A lower bound worked in full for 1,2-dithiete (C₂H₂S₂), (4e, 4o)

The model geometry is planar C2v, with these bond lengths in Å: C1–C2 1.35; C1–S2, C2–S1 1.76; S1–S2 2.12; C1–H1, C2–H2 1.08. Angle: H1–C1–C2 132°. H is the Coulomb Hamiltonian of 4 electrons in the 4 natural orbitals of a ¹A₁ CASSCF/cc-pVDZ solution, with 21 inner orbitals (9 a₁, 2 a₂, 2 b₁, 8 b₂) kept full.

Orbitals (C2v labels; main atomic weights):
1 (a₁): σ(S1–S2); S 3p 96%
2 (b₁): π(C1–C2); C 2p 95%
3 (a₂): π*(C1–C2); C 2p 92%
4 (b₂): σ*(S1–S2); S 3p 90%

With E_pq = Σ_σ a†_pσ a_qσ, and leaving out the constant energy of the nuclei and inner orbitals, H = Σ h_pq E_pq + ½ Σ (pq|rs)(E_pq E_rs − δ_qr E_ps). The integrals below, rounded to whole millihartrees (mEh), define this finite model, whose lower bounds say nothing about the continuum. Those not related to them by permutation symmetry are zero.
h₁₁ = −1416, h₂₂ = −1311, h₃₃ = −1031, h₄₄ = −1029
(11|11) = 424, (22|22) = 440, (33|33) = 462, (44|44) = 436, (11|22) = 245, (11|33) = 249, (11|44) = 420, (22|33) = 441, (22|44) = 241, (33|44) = 247
(12|12) = 1, (13|13) = 1, (14|14) = 115, (23|23) = 130, (24|24) = 1, (34|34) = 2
(12|34) = 1, (13|24) = 1, (14|23) = 31

Enclose its lowest singlet energy E by a trial state and a certificate short enough to check.

Energy bounds are rounded outwards (lower ones down, upper ones up), and floors on eigenvalues and the certificate's constant are rounded down. Gaps come from the printed energies.

The determinant Φ with occupations |2200⟩ has E₀ = 2h₁₁ + 2h₂₂ + (11|11) + (22|22) + 4(11|22) − 2(12|12) = −3612. These orthogonal functions have its spin:
E₃₂²Φ/2, with coupling to Φ (23|23) = 130, lies −2h₂₂ + 2h₃₃ − (22|22) + (33|33) − 4(11|22) + 4(11|33) + 2(12|12) − 2(13|13) = 598 above it
E₄₁²Φ/2, with coupling to Φ (14|14) = 115, lies −2h₁₁ + 2h₄₄ − (11|11) + (44|44) − 4(11|22) + 4(22|44) + 2(12|12) − 2(24|24) = 770 above it
E₃₂E₄₁Φ, with squared norm 4 and coupling to Φ −2(13|24) + 4(14|23) = 122
E₃₁²E₄₂²Φ/4, with coupling to Φ 0
On Φ and these, H − E₀ has the lower triangle [0; 130, 598; 115, 0, 770; 122, 122, 122, 3642; 0, 115, 130, 122, 1374]. The coefficients 1, −0.2, −0.14, −0.02, 0.03 give E ≤ −3612 − 48.3338/1.0621 ≤ −3657.50. Full CI, which is numerically exact, gives E ≤ −3657.547, so the correlation energy E₀ − E is 45.547 mEh.

On 4 electrons, H is a sum over pairs of K = (h + h′)/3 + v, where h and h′ act on the pair's two electrons and v is their repulsion. A singlet has on average 3 singlet and 3 triplet pairs. Each costs at least K's lowest eigenvalue for its spin (the D condition). The normalized pair 11 has 2×(−1416)/3 + 424 = −520.0, and 12 has (−1416 − 1311)/3 + 245 ± 1. Here are K's blocks, as rounded lower triangles, each with a floor on its eigenvalues that was proved by exact elimination.
Singlet 11, 22, 33, 44: [−520.0; 1.0, −434.0; 1.0, 130.0, −225.3; 115.0, 1.0, 2.0, −250.0] ≥ −562.4
Singlet 12, 34: [−663.0; 32.0, −437.7] ≥ −667.5
Singlet 13, 24: [−565.7; 32.0, −538.0] ≥ −586.8
Singlet 14, 23: [−280.0; 2.0, −209.7] ≥ −280.1
Triplet 12, 34: [−665.0; −30.0, −441.7] ≥ −669.0
Triplet 13, 24: [−567.7; −30.0, −540.0] ≥ −586.9
Triplet 14: −510.0
Triplet 23: at least −469.7
So E ≥ −3×667.5 − 3×669.0 = −4009.5, a gap of 773% of the correlation energy.

Holes give the Q condition. The full shell has the Fock elements F₁₁ = −1416 + 424 + 2×245 − 1 + 2×249 − 1 + 2×420 − 115 = 719, F₂₂ = −1311 + 440 + 2×245 − 1 + 2×441 − 130 + 2×241 − 1 = 851, F₃₃ = −1031 + 462 + 2×249 − 1 + 2×441 − 130 + 2×247 − 2 = 1172 and F₄₄ = −1029 + 436 + 2×420 − 115 + 2×241 − 1 + 2×247 − 2 = 1105, and the energy tr(h + F) = −940. Its 4 holes have −F for h and the same repulsion, and form 3 singlet and 3 triplet pairs.
Singlet 11, 22, 33, 44: [−55.3; 1.0, −127.3; 1.0, 130.0, −319.3; 115.0, 1.0, 2.0, −300.7] ≥ −385.0
Singlet 12, 34: [−277.3; 32.0, −510.0] ≥ −514.4
Singlet 13, 24: [−380.3; 32.0, −410.0] ≥ −430.5
Singlet 14, 23: [−73.0; 2.0, −103.3] ≥ −103.5
Triplet 12, 34: [−279.3; −30.0, −514.0] ≥ −517.8
Triplet 13, 24: [−382.3; −30.0, −412.0] ≥ −430.7
Triplet 14: −303.0
Triplet 23: at least −363.4
So E ≥ −940 − 3×514.4 − 3×517.8 = −4036.6, a gap of 832%.

Subtracting squares first does better. Let γ_pq = ⟨E_pq⟩ and Γ_pq,rs = Σ_στ ⟨a†_pσ a†_qτ a_sτ a_rσ⟩ = Γ_qp,sr = Γ_rs,pq in a real state, so that ⟨H⟩ = Σ h_pq γ_pq + ½ Σ (pr|qs) Γ_pq,rs. ‖B‖² is ⟨B†B⟩ summed over any spin components, P†_pq = a†_p↑a†_q↓ + a†_q↑a†_p↓ (one term if p = q), and T†_pq creates a normalized triplet pair.
s₁ = ‖P†₂₂ + 0.2P†₃₃ − 0.03P†₁₁‖² = 1.0409 − 0.0009γ₁₁ − γ₂₂ − 0.04γ₃₃ + 0.00045Γ₁₁,₁₁ + 0.5Γ₂₂,₂₂ + 0.02Γ₃₃,₃₃ − 0.03Γ₁₁,₂₂ − 0.006Γ₁₁,₃₃ + 0.2Γ₂₂,₃₃
s₂ = ‖E₁₄ + 0.63E₂₃ + 0.18E₃₂ + 0.17E₄₁‖² = 0.0289γ₁₁ + 0.0324γ₂₂ + 0.3969γ₃₃ + γ₄₄ + 1.0289Γ₁₄,₄₁ + 0.4293Γ₂₃,₃₂ + 0.34Γ₁₁,₄₄ + 0.5742Γ₁₂,₄₃ + 1.3212Γ₁₃,₄₂ + 0.2268Γ₂₂,₃₃
s₃ = ‖E₂₂ + E₃₃ − E₁₁ − E₄₄‖² = γ₁₁ + γ₂₂ + γ₃₃ + γ₄₄ + Γ₁₁,₁₁ − 2Γ₁₂,₁₂ − 2Γ₁₃,₁₃ + 2Γ₁₄,₁₄ + Γ₂₂,₂₂ + 2Γ₂₃,₂₃ − 2Γ₂₄,₂₄ + Γ₃₃,₃₃ − 2Γ₃₄,₃₄ + Γ₄₄,₄₄
s₄ = ‖T†₁₄‖² = 3 − 1.5γ₁₁ − 1.5γ₄₄ + 0.5Γ₁₄,₁₄ − 0.5Γ₁₄,₄₁
s₅ = ‖P†₁₁ + 0.15P†₄₄ + 0.02P†₂₂ + 0.01P†₃₃‖² = 1.023 − γ₁₁ − 0.0004γ₂₂ − 0.0001γ₃₃ − 0.0225γ₄₄ + 0.5Γ₁₁,₁₁ + 0.0002Γ₂₂,₂₂ + 0.00005Γ₃₃,₃₃ + 0.01125Γ₄₄,₄₄ + 0.02Γ₁₁,₂₂ + 0.01Γ₁₁,₃₃ + 0.15Γ₁₁,₄₄ + 0.0002Γ₂₂,₃₃ + 0.003Γ₂₂,₄₄ + 0.0015Γ₃₃,₄₄
s₆ = ‖E₂₃ − 0.65E₁₄ + 0.17E₃₂ − 0.05E₄₁‖² = 0.0025γ₁₁ + 0.0289γ₂₂ + γ₃₃ + 0.4225γ₄₄ + 0.425Γ₁₄,₄₁ + 1.0289Γ₂₃,₃₂ + 0.065Γ₁₁,₄₄ − 0.321Γ₁₂,₄₃ − 1.317Γ₁₃,₄₂ + 0.34Γ₂₂,₃₃

In ⟨H⟩ − 82.1s₁ − 182.1s₂ − 17s₃ − 100.7s₄ − 144s₅ − 136.1s₆, these coefficients change:
constant: −1.0409×82.1 − 3×100.7 − 1.023×144 ≥ −534.87
γ₁₁: −1416 + 0.0009×82.1 − 0.0289×182.1 − 17 + 1.5×100.7 + 144 − 0.0025×136.1 ≈ −1143.48
γ₂₂: −1311 + 82.1 − 0.0324×182.1 − 17 + 0.0004×144 − 0.0289×136.1 ≈ −1255.68
γ₃₃: −1031 + 0.04×82.1 − 0.3969×182.1 − 17 + 0.0001×144 − 136.1 ≈ −1253.08
γ₄₄: −1029 − 182.1 − 17 + 1.5×100.7 + 0.0225×144 − 0.4225×136.1 ≈ −1131.31
Γ₁₁,₁₁: 212 − 0.00045×82.1 − 17 − 0.5×144 ≈ 122.96
Γ₁₂,₁₂: 245 + 2×17 = 279
Γ₁₃,₁₃: 249 + 2×17 = 283
Γ₁₄,₁₄: 420 − 2×17 − 0.5×100.7 = 335.65
Γ₁₄,₄₁: 115 − 1.0289×182.1 + 0.5×100.7 − 0.425×136.1 ≈ −79.86
Γ₂₂,₂₂: 220 − 0.5×82.1 − 17 − 0.0002×144 ≈ 161.92
Γ₂₃,₂₃: 441 − 2×17 = 407
Γ₂₃,₃₂: 130 − 0.4293×182.1 − 1.0289×136.1 ≈ −88.21
Γ₂₄,₂₄: 241 + 2×17 = 275
Γ₃₃,₃₃: 231 − 0.02×82.1 − 17 − 0.00005×144 ≈ 212.35
Γ₃₄,₃₄: 247 + 2×17 = 281
Γ₄₄,₄₄: 218 − 17 − 0.01125×144 = 199.38
Γ₁₁,₂₂: 1 + 0.03×82.1 − 0.02×144 ≈ 0.58
Γ₁₁,₃₃: 1 + 0.006×82.1 − 0.01×144 ≈ 0.05
Γ₁₁,₄₄: 115 − 0.34×182.1 − 0.15×144 − 0.065×136.1 ≈ 22.64
Γ₁₂,₄₃: 62 − 0.5742×182.1 + 0.321×136.1 ≈ 1.13
Γ₁₃,₄₂: 62 − 1.3212×182.1 + 1.317×136.1 ≈ 0.65
Γ₂₂,₃₃: 130 − 0.2×82.1 − 0.2268×182.1 − 0.0002×144 − 0.34×136.1 ≈ 25.98
Γ₂₂,₄₄: 1 − 0.003×144 ≈ 0.57
Γ₃₃,₄₄: 2 − 0.0015×144 ≈ 1.78
Sharing each, unrounded, among its equal moments gives new integrals, and a new K.
Singlet 11, 22, 33, 44: [−516.39; 0.58, −513.27; 0.05, 25.98, −410.68; 22.64, 0.57, 1.78, −355.45] ≥ −520.03
Singlet 12, 34: [−519.72; 1.56, −511.80] ≥ −520.02
Singlet 13, 24: [−514.85; 1.33, −519.66] ≥ −520.01
Singlet 14, 23: [−502.47; 2.00, −517.46] ≥ −517.73
Triplet 12, 34: [−521.72; 0.44, −515.80] ≥ −521.76
Triplet 13, 24: [−516.85; 0.67, −521.66] ≥ −521.76
Triplet 14: at least −342.76
Triplet 23: at least −341.05
So E ≥ −534.87 − 3×520.03 − 3×521.76 = −3660.24, a gap of 5.9%, and with the short trial state −3660.24 ≤ E ≤ −3657.50.

What each square buys, with the weights optimized afresh each time:
square | E ≥ with those up to it | E ≥ with all but it
s₁ | −3735.3 | −3674.3
s₂ | −3722.3 | −3711.3
s₃ | −3701.3 | −3666.4
s₄ | −3687.9 | −3701.3
s₅ | −3671.7 | −3678.0
s₆ | −3660.2 | −3671.7

A semidefinite program over all squares of aa, a†a† and a†a (DQG) certifies −3657.820 (a gap of 0.60%, in 0.03 s). Adding T1 and T2′, the sums of two squares of cubic operators whose three-electron terms cancel, gives −3657.576 (a gap of 0.064%, in 0.07 s).